Building the Kantorovich potential of six electrons on 7 sites of a face-centred cubic lattice

A finite lattice model has six electrons, at most two per site. With coordinates in units of 1/√2, the sites are A (2,1,0), B (1,1,1), C (1,3,1), D (1,0,2), E (0,3,2), F (1,1,3), G (0,2,3). The Coulomb pair energy 60/r is rounded to w = 60, 42, 35, 30, 27, 24, 23 at squared distances r² = 1, 2, 3, 4, 5, 6, 7. A pair on one site has w = 90. The mean occupations are ρ = A 0.5, B 0.7, C 0.5, D 0.9, E 0.6, F 1.9, G 0.9. A plan is a mixture of configurations (lists of occupied sites) with these means, and V is the least mean repulsion of any plan. No quantum state with these occupations has less.

The pair energies are
   A  B  C  D  E  F  G
A 90 60 35 35 24 27 23
B    90 42 60 35 42 35
C       90 27 60 30 35
D          90 27 60 35
E             90 35 60
F                90 60
G                   90

Given any potential u on the sites, call a configuration's repulsion minus its sum of u its net energy. If c is the lowest of the 357 net energies, averaging gives V ≥ c + Σ u_i ρ_i. Start from the potential of ρ less the one unit of charge nearest the site (its own first), rounded: u = A 147, B 219, C 166, D 229, E 187, F 268, G 229. The lowest is ACDFFG, with c = 634 − 147 − 166 − 229 − 268 − 268 − 229 = −673, so V ≥ −673 + 1343.4 = 670.4.

If every lowest configuration has at most k electrons in a set S, but ρ(S) > k, raising u on S by δ gains δ(ρ(S) − k), until a fuller configuration ties. Each step scans many sets for an S with a large gain. It lists the configurations that are lowest, then one that ties with them soonest and its present net energy.
1. S = ABCE has ρ = 2.3 but gets 2 from ACDFFG. ABEFFG has 3 there, at 655 − 147 − 219 − 187 − 268 − 268 − 229 = −663, so δ = 10. Now u = (157, 229, 176, 229, 197, 268, 229), c = −693, V ≥ 673.4.
2. S = BDG has ρ = 2.5 but gets at most 2 from ABEFFG, ACDEFF, ACDFFG. ABDEFG has 3 there, at 618 − 157 − 229 − 229 − 197 − 268 − 229 = −691, so δ = 2. Now u = (157, 231, 176, 231, 197, 268, 231), c = −697, V ≥ 674.4.
3. S = DEFG has ρ = 4.3 but gets 4 from ABDEFG, ABEFFG, ACDFFG, BCDFFG. ADEFFG has 5 there, at 658 − 157 − 231 − 197 − 268 − 268 − 231 = −694, so δ = 3. Now u = (157, 231, 176, 234, 200, 271, 234), c = −709, V ≥ 675.3.
4. S = CE has ρ = 1.1 but gets 1 from ABDEFG, ABEFFG, ACDFFG, ADEFFG, BCDFFG. BCDEFF has 2 there, at 675 − 231 − 176 − 234 − 200 − 271 − 271 = −708, so δ = 1. Now u = (157, 231, 177, 234, 201, 271, 234), c = −710, V ≥ 675.4.

The lowest configurations can now be mixed into ρ, and such a plan attains the bound:
probability | configuration | repulsion | sum of u
0.4 | BCDFFG | 708 | 1418
0.3 | ADEFFG | 658 | 1368
0.1 | ABDEFG | 618 | 1328
0.1 | ABEFFG | 655 | 1365
0.1 | BCDEFF | 675 | 1385
Hence V = 0.4·708 + 0.3·658 + 0.1·618 + 0.1·655 + 0.1·675 = 675.4, which is 249.34 below the mean field, ½Σ_ij w_ij ρ_i ρ_j = 924.74. Relative to that 249.34, the gap was 2.0% initially, 0.80% after step 1, 0.40% after step 2 and 0.040% after step 3.